Two-electron density-matrix bounds for the pentadienyl anion (C₅H₇⁻), (12e, 12o)

The model geometry is planar C2v, with these bond lengths in Å: C1–C2, C4–C5 1.36; C2–C3, C3–C4 1.40; C1–H1, C5–H6 1.08; C1–H2, C5–H7 1.08; C2–H3, C4–H5 1.09; C3–H4 1.09. Angles: C4–C3–C2 124°, C1–C2–C3 128°, H3–C2–C3 116°, H1–C1–C2 122°, H2–C1–C2 122°. Dihedrals: C4–C3–C2–C1 180°, H1–C1–C2–C3 180°. H is the Coulomb Hamiltonian of 12 electrons in the 12 natural orbitals of a ¹A₁ CASSCF/cc-pVDZ solution, with 13 inner orbitals (7 a₁, 1 b₁, 5 b₂) kept full. This finite model is defined by its integrals in double precision, and its lower bounds say nothing about the continuum.

Orbitals (C2v labels; main atomic weights):
1 (a₁): σ(C2–C3, C3–C4); C2/C4 2p 41%, C3 2s 27%, C3 2p 18%
2 (b₂): σ(C1–H2, C5–H7); H2/H7 1s 43%, C1/C5 2p 39%
3 (a₁): σ(C1–H2, C5–H7); H2/H7 1s 46%, C1/C5 2p 39%
4 (a₂): π(C1–C2, C4–C5); C1/C5 2p 56%, C2/C4 2p 43%
5 (b₂): σ(C2–C3, C3–C4); C3 2p 45%, C2/C4 2p 34%
6 (b₁): π(C2–C3, C3–C4); C3 2p 65%, C2/C4 2p 24%
7 (a₂): π*(C1–C2, C4–C5); C2/C4 2p 55%, C1/C5 2p 41%
8 (b₁): π*(C2–C3, C3–C4); C2/C4 2p 43%, C3 2p 33%, non-valence 13%
9 (a₁): σ*(C2–C3, C3–C4); C2/C3/C4 2p 37%, C3 2s 37%
10 (b₂): σ*(C1–H2, C5–H7); H2/H7 1s 46%, C1/C5 2p 25%
11 (a₁): σ*(C1–H2, C5–H7); H2/H7 1s 47%, C1/C5 2p 26%
12 (b₂): σ*(C2–C3, C3–C4); C3 2p 41%, C2/C4 2p 24%, C2/C4 2s 21%

The determinant Φ with occupations |222222000000⟩ lies at −193.3353 hartree. E is H's lowest singlet eigenvalue, in millihartree (mEh) from there, and −E will be called the correlation energy. How closely does each positivity condition bound E, and what does it forbid?

Energy bounds are rounded outwards (lower ones down, upper ones up). The gaps and percentages that follow come from the printed numbers, and are rounded down where marked ≥.

⟨H⟩ is linear in the one- and two-electron density matrices (the moments), so its minimum under conditions that every state obeys is a lower bound, here certified in interval arithmetic. The minimizing moments are called the optimum. With annihilators a, occupations n = a†a and their total N, ⟨B†B⟩ ≥ 0 for any linear combination B of monomials aa (D), a†a† (Q) or a†a (G). For aaa (T1) or a†aa (T2), the three-electron terms cancel in ⟨B†B + BB†⟩ ≥ 0. The moments are spin-invariant, and obey the sum rules ⟨X(N − 12)⟩ = ⟨XS_z⟩ = 0 for X = 1 or a†a. So the 12 electrons form 21 singlet and 45 triplet pairs, as do the 12 holes. The 1,446 distinct moments fill blocks of these sizes.
operators | A₁ | A₂ | B₁ | B₂
D, Q, spin 0 | 26 | 16 | 16 | 20
D, Q, spin 1 | 14 | 16 | 16 | 20
G, spin 0 | 40 | 32 | 32 | 40
G, spin 1 | 40 | 32 | 32 | 40
T1, spin 1/2 | 148 | 138 | 138 | 148
T1, spin 3/2 | 52 | 58 | 58 | 52
T2, spin 1/2 | 448 | 416 | 416 | 448
T2, spin 3/2 | 200 | 196 | 196 | 200

H couples Φ by V = 104 mEh to a function with occupations |222220020000⟩ that lies Δ = 980 above it, so those two alone reach about Δ/2 − √(V² + Δ²/4) = −11. Full CI (57,008 ¹A₁ functions) gives a state Ψ with the leading weights |222222000000⟩ 0.937, |222220020000⟩ 0.0069, |222022200000⟩ 0.0065, |211222000110⟩ 0.0061, |122221011000⟩ 0.0045, |222211010001⟩ 0.0041 and occupations 1.985, 1.983, 1.983, 1.981, 1.979, 1.959, 0.031, 0.029, 0.020, 0.018, 0.017, 0.015. Ψ proves E ≤ −107.925 and is numerically exact, so a lower bound's gap to that is its own slack. Among cheaper upper bounds, CISD (193 functions) gives −102.0, CISDT (1,523 functions) gives −102.9 and CISDTQ (7,174 functions) gives −107.778.

In the ladder, Pauli caps each spin orbital at one electron. An eigenvalue is the least value of a condition's mean square over B with coefficients of norm 1, and the last column has those below −10⁻⁵ of the next two conditions, at each optimum.
conditions | E ≥ | gap | gap over −E | seconds | eigenvalues
D | −9864 | 9756.075 | 9040% | 0.9 | Q −3.0, G −16
D+Pauli | −7449 | 7341.075 | 6802% | 1.0 | Q −1.0, G −10
DQ | −3029 | 2921.075 | 2707% | 0.8 | G −5.0, T1 −0.50
DG | −129.9 | 21.975 | 20% | 1.3 | Q −0.032, T1 −0.031
DQG | −124.69 | 16.765 | 16% | 1.3 | T1 −0.0074, T2 −0.011
DQG+T1 | −113.32 | 5.395 | 5.0% | 4.2 | T2 −0.0051
DQG+T2 | −108.379 | 0.454 | 0.42% | 47 | –
DQG+T1+T2 | −108.379 | 0.454 | 0.42% | 46 | –

D alone lets orbital 1 [σ(C2–C3, C3–C4)] hold 3.95 electrons, and Pauli closes 25% of the D gap.

The D+Pauli optimum violates Q, for example on orbital 1 [σ(C2–C3, C3–C4)]. For B = a†₁↑a†₁↓, B†B = (1−n₁↑)(1−n₁↓) = 1 − n₁↑ − n₁↓ + n₁↑n₁↓ has the mean 0.002 in Ψ, but −1.000 in that optimum. In all, Q closes 60% of the D+Pauli gap. Imposing this inequality alone gives E ≥ −7341, or 2.4% of the gain from Q.

The DQ optimum violates G, for example on orbitals 2 [σ(C1–H2, C5–H7)] and 9 [σ*(C2–C3, C3–C4)]. For B = a†₂↑a₉↑, B†B = (1−n₂↑)n₉↑ = n₉↑ − n₂↑n₉↑ has the mean 0.001 in Ψ, but −1.962 in that optimum. In all, G closes 99.4% of the DQ gap. Imposing this inequality alone gives E ≥ −3025, or 0.1% of the gain from G. All of G on these 2 orbitals gives E ≥ −3024, or 0.2% of that gain.

The DG optimum violates Q, for example on orbitals 4 [π(C1–C2, C4–C5)], 6 [π(C2–C3, C3–C4)] and 7 [π*(C1–C2, C4–C5)]. Take B₁ = a†₇↑a†₇↓, B₂ = a†₄↑a†₄↓ and B₃ = a†₆↑a†₆↓.
rounded mean of | Ψ | DG
B₁†B₁ = (1−n₇↑)(1−n₇↓) = 1 − n₇↑ − n₇↓ + n₇↑n₇↓ | 0.980 | 0.974
B₂†B₂ = (1−n₄↑)(1−n₄↓) = 1 − n₄↑ − n₄↓ + n₄↑n₄↓ | 0.007 | 0.011
B₃†B₃ = (1−n₆↑)(1−n₆↓) = 1 − n₆↑ − n₆↓ + n₆↑n₆↓ | 0.012 | 0.009
B₁†B₂ = a₇↓a₇↑a†₄↑a†₄↓ = a†₄↑a†₄↓a₇↓a₇↑ | −0.082 | −0.111
B₁†B₃ = a₇↓a₇↑a†₆↑a†₆↓ = a†₆↑a†₆↓a₇↓a₇↑ | −0.062 | −0.077
B₂†B₃ = a₄↓a₄↑a†₆↑a†₆↓ = a†₆↑a†₆↓a₄↓a₄↑ | 0.006 | 0.000
For B = B₁ + 5B₂ + 4B₃, the last column gives ⟨B†B⟩ = 0.974 + 25×0.011 + 16×0.009 − 10×0.111 − 8×0.077 + 40×0.000 = −0.333, against 0.271 in Ψ. In all, Q closes 24% of the DG gap. Imposing this 3×3 block alone gives E ≥ −129.6, or 5.8% of the gain from Q. All of Q on these 3 orbitals gives E ≥ −129.2, or 13% of that gain.

The DQG optimum violates T1, for example on orbitals 4 [π(C1–C2, C4–C5)], 6 [π(C2–C3, C3–C4)] and 7 [π*(C1–C2, C4–C5)]. For B = a₇↑a₆↑a₄↓ (braces are anticommutators), {B†, B} = n₄↓n₆↑n₇↑ + (1−n₄↓)(1−n₆↑)(1−n₇↑) = 1 − n₄↓ − n₆↑ − n₇↑ + n₄↓n₆↑ + n₄↓n₇↑ + n₆↑n₇↑ has the mean 0.0009 in Ψ, but −0.0012 in that optimum. In all, T1 closes 68% of the DQG gap. Imposing this inequality alone gives E ≥ −124.66, or 0.3% of the gain from T1. All of T1 on these 3 orbitals gives E ≥ −124.64, or 0.4% of that gain.

The DQG optimum violates T2, for example on orbitals 6 [π(C2–C3, C3–C4)] and 7 [π*(C1–C2, C4–C5)]. For B = a†₇↓a₇↑a₆↑, {B†, B} = n₆↑n₇↑(1−n₇↓) + (1−n₆↑)(1−n₇↑)n₇↓ = n₇↓ + n₆↑n₇↑ − n₆↑n₇↓ − n₇↑n₇↓ has the mean 0.0008 in Ψ, but −0.0016 in that optimum. In all, T2 closes 97% of the DQG gap. Imposing this inequality alone gives E ≥ −124.56, or 0.8% of the gain from T2. All of T2 on these 2 orbitals gives E ≥ −124.56, or 0.8% of that gain.

T2 closes 92% of the DQG+T1 gap. Its eigenvalue −0.0051 at that optimum belongs to B = 0.28 a†₁₀↑a₁₁↑a₂↑ + 0.26 a†₁₀↓a₁₁↓a₂↑ + 0.26 a†₁₁↑a₁₀↑a₂↑ + 0.25 a†₂↓a₃↓a₂↑ + 0.25 a†₃↓a₂↓a₂↑ + …

The optima's moments, here and above, are uncertified. In this selection, n with no arrow counts both spins, and S is an orbital's spin.
rounded mean of | Ψ | DQG+T1+T2 | DQG+T1 | DQG | DQ
n₁ | 1.985 | 1.985 | 1.984 | 1.981 | 1.000
n₂ | 1.983 | 1.983 | 1.982 | 1.981 | 1.000
n₃ | 1.983 | 1.982 | 1.982 | 1.981 | 1.000
n₄ | 1.981 | 1.981 | 1.979 | 1.970 | 1.000
n₅ | 1.979 | 1.979 | 1.976 | 1.976 | 1.000
n₆ | 1.959 | 1.959 | 1.956 | 1.951 | 1.000
n₇ | 0.031 | 0.032 | 0.036 | 0.041 | 1.000
n₈ | 0.029 | 0.029 | 0.032 | 0.038 | 1.000
n₉ | 0.020 | 0.021 | 0.021 | 0.023 | 1.000
n₁₀ | 0.018 | 0.018 | 0.019 | 0.020 | 1.000
n₁₁ | 0.017 | 0.017 | 0.018 | 0.019 | 1.000
n₁₂ | 0.015 | 0.015 | 0.015 | 0.018 | 1.000
a†₈↑a†₈↓a₆↓a₆↑ | −0.084 | −0.084 | −0.090 | −0.094 | 0.427
a†₇↑a†₇↓a₄↓a₄↑ | −0.082 | −0.083 | −0.091 | −0.103 | 0.169
a†₇↑a†₇↓a₆↓a₆↑ | −0.062 | −0.062 | −0.063 | −0.070 | −0.700
S₆·S₈ | −0.006 | −0.006 | −0.005 | −0.006 | −0.643
S₂·S₃ | −0.006 | −0.006 | −0.004 | −0.005 | 0.011

So −108.379 ≤ E ≤ −107.925. CISD provably holds at least 102.0/124.69 ≥ 81.8% of the correlation energy by DQG, and 102.0/108.379 ≥ 94.1% by DQG+T1+T2.